Adding strictly correlated electrons to 7 sites of a simple cubic lattice

A finite lattice model has any number of electrons, at most one per site. The sites are A (1,1,0), B (2,1,0), C (2,1,1), D (0,0,2), E (1,0,2), F (1,1,2), G (2,1,2). The Coulomb pair energy 120/r is rounded to w = 120, 85, 69, 60, 54, 49, 40 at squared distances r² = 1, 2, 3, 4, 5, 6, 9. For 0 ≤ x ≤ 0.6 the mean occupations are ρ = A 0.7, B 0.7, C 0.7, D x, E x, F 0.6, G 0.4 + x. A plan is a mixture of configurations (lists of occupied sites) with these means, and V(x) is the least mean repulsion of any plan.

The pair energies are
    B   C  D   E   F   G
A 120  85 49  54  60  54
B     120 40  49  54  60
C         49  69  85 120
D            120  85  54
E                120  85
F                    120

Lower bounds. For a potential u on the sites, let c be the least of repulsion minus summed u over the 128 configurations. Averaging over a plan gives V(x) ≥ c + Σ u_i ρ_i(x), a line of slope u_D + u_E + u_G. Each u below is optimal at the stated x, and a configuration that attains c is in brackets.
1. At x = 0, u = (265, 294, 319, 143, 188, 234, 263) has c = 524 − 1112 = −588 (ABCF) and Σuρ = 860.2 + 594x, so V ≥ 272.2 + 594x.
2. At x = 0.6, u = (322, 349, 413, 272, 352, 373, 373) has c = 816 − 1809 = −993 (ABCEF) and Σuρ = 1131.8 + 997x, so V ≥ 138.8 + 997x.
3. Lines 1 and 2 cross at x ≈ 0.33, where u = (312, 348, 403, 221, 285, 341, 347) has c = 751 − 1631 = −880 (ABCDG) and Σuρ = 1087.5 + 853x, so V ≥ 207.5 + 853x.
4. Lines 1 and 3 cross at x ≈ 0.25, where u = (265, 297, 342, 174, 230, 276, 286) has c = 524 − 1180 = −656 (ABCF) and Σuρ = 912.8 + 690x, so V ≥ 256.8 + 690x.
5. Lines 2 and 3 cross at x ≈ 0.48, where u = (313, 349, 404, 228, 293, 349, 355) has c = 751 − 1649 = −898 (ABCDG) and Σuρ = 1097.6 + 876x, so V ≥ 199.6 + 876x.
6. Lines 1 and 4 cross at x ≈ 0.16, where u = (265, 294, 339, 152, 208, 254, 283) has c = 524 − 1152 = −628 (ABCF) and Σuρ = 894.2 + 643x, so V ≥ 266.2 + 643x.
7. Lines 3 and 4 cross at x ≈ 0.30, where u = (308, 344, 399, 217, 277, 333, 343) has c = 751 − 1611 = −860 (ABCDG) and Σuρ = 1072.7 + 837x, so V ≥ 212.7 + 837x.
8. Lines 3 and 5 cross at x ≈ 0.34, where u = (312, 348, 403, 228, 292, 348, 354) has c = 751 − 1645 = −894 (ABCDG) and Σuρ = 1094.5 + 874x, so V ≥ 200.5 + 874x.
9. Lines 2 and 5 cross at x ≈ 0.50, where u = (319, 349, 410, 269, 349, 370, 370) has c = 816 − 1797 = −981 (ABCEF) and Σuρ = 1124.6 + 988x, so V ≥ 143.6 + 988x.
10. Lines 1 and 6 cross at x ≈ 0.12, where u = (265, 294, 328, 152, 197, 243, 272) has c = 524 − 1130 = −606 (ABCF) and Σuρ = 875.5 + 621x, so V ≥ 269.5 + 621x.

Upper bounds. At both ends, and wherever the highest line changes, a plan attains it:
x = 0: 0.3 ABG + 0.3 BCF + 0.2 ACF + 0.1 ABCF + 0.1 ACG costs 0.3·234 + 0.3·259 + 0.2·230 + 0.1·524 + 0.1·259 = 272.2.
Lines 1 and 10, x = 2.7/27 = 0.1: 0.3 BCF + 0.2 ACG + 0.1 ABCF + 0.1 ABDG + 0.1 ABEG + 0.1 ABFG + 0.1 ACF costs 0.3·259 + 0.2·259 + 0.1·524 + 0.1·377 + 0.1·422 + 0.1·468 + 0.1·230 = 331.6.
Lines 10 and 6, x = 3.3/22 = 0.15: 0.3 BCF + 0.15 ABEG + 0.15 ABFG + 0.15 ACDG + 0.1 ABCF + 0.1 ACG + 0.05 ACF costs 0.3·259 + 0.15·422 + 0.15·468 + 0.15·411 + 0.1·524 + 0.1·259 + 0.05·230 = 362.65.
Lines 6 and 4, x = 9.4/47 = 0.2: 0.3 BCF + 0.2 ABFG + 0.2 ACDG + 0.1 ABCF + 0.1 ABEG + 0.1 ACEG costs 0.3·259 + 0.2·468 + 0.2·411 + 0.1·524 + 0.1·422 + 0.1·467 = 394.8.
Lines 4 and 7, x = 44.1/147 = 0.3: 0.3 ABFG + 0.3 ACEG + 0.2 BCDF + 0.1 ABCF + 0.1 BCDG costs 0.3·468 + 0.3·467 + 0.2·433 + 0.1·524 + 0.1·443 = 463.8.
Lines 7 and 3, x = 5.2/16 = 0.325: 0.3 ABFG + 0.3 ACEG + 0.25 BCDF + 0.075 ABCDG + 0.025 ABCF + 0.025 BCEG + 0.025 BCFG costs 0.3·468 + 0.3·467 + 0.25·433 + 0.075·751 + 0.025·524 + 0.025·503 + 0.025·559 = 484.725.
Lines 3 and 8, x = 7/21 = 1/3: 0.3 ABFG + 0.3 ACEG + 7/30 BCDF + 0.1 ABCDG + 1/30 BCEF + 1/30 BCFG costs 0.3·468 + 0.3·467 + (7/30)·433 + 0.1·751 + (1/30)·497 + (1/30)·559 = 2951/6.
Lines 8 and 5, x = 0.9/2 = 0.45: 0.3 ACEG + 0.2 ABDFG + 0.15 BCDFG + 0.15 BCEF + 0.1 ABCDG + 0.1 ABFG costs 0.3·467 + 0.2·696 + 0.15·787 + 0.15·497 + 0.1·751 + 0.1·468 = 593.8.
Lines 5 and 9, x = 56/112 = 0.5: 0.3 ABDFG + 0.3 ACEG + 0.2 BCDFG + 0.1 ABCEG + 0.1 BCEF costs 0.3·696 + 0.3·467 + 0.2·787 + 0.1·816 + 0.1·497 = 637.6.
Lines 9 and 2, x = 4.8/9 = 8/15: 0.3 ACEG + 7/30 ABDFG + 7/30 BCDFG + 1/15 ABCEF + 1/15 ABEFG + 1/15 BCDEG + 1/30 ABCEG costs 0.3·467 + (7/30)·696 + (7/30)·787 + (1/15)·816 + (1/15)·776 + (1/15)·766 + (1/30)·816 = 10058/15.
x = 0.6: 0.3 BCDFG + 0.2 ABEFG + 0.2 ACDEG + 0.1 ABCEG + 0.1 ABDFG + 0.1 ACEG costs 0.3·787 + 0.2·776 + 0.2·739 + 0.1·816 + 0.1·696 + 0.1·467 = 737.
Mixing neighbouring plans attains it in between, so V is exact throughout. Its greatest sag below its end-to-end chord is 40.8, and relative to that the largest gap was 52% with 2 lines, 21% with 3, 7.5% with 4, 4.6% with 5 and 1.5% with 6 to 9.

At a kink two potentials are optimal, so their difference stops a combination of counts n from fluctuating:
x | slope | in every optimal plan
0.1 | 594 → 621 | n(CDEFG) = 2
0.15 | 621 → 643 | n(CEFG) = 2
0.2 | 643 → 690 | 22n(DEF) + 3n(BCG) = 28
0.3 | 690 → 837 | 57n(CFG) + 47n(BE) + 43n(AD) = 204, and also n(AD) = 1
0.325 | 837 → 853 | 2n(EF) + n(ABCDG) = 5
1/3 | 853 → 874 | n(DEFG) = 2
0.45 | 874 → 876 | n(ABCEFG) = 4
0.5 | 876 → 988 | 56n(E) + 41n(D) + 21n(F) + 15n(G) + 6n(AC) = 83, and also n(DE) = 1
8/15 | 988 → 997 | n(ACDEFG) = 4
For any bias b between 690 and 837, V(x) − bx is least at x = 0.3. Of the slope's overall rise of 403, the kink where the total number is sharp carries 147 at x = 0.3 (four electrons).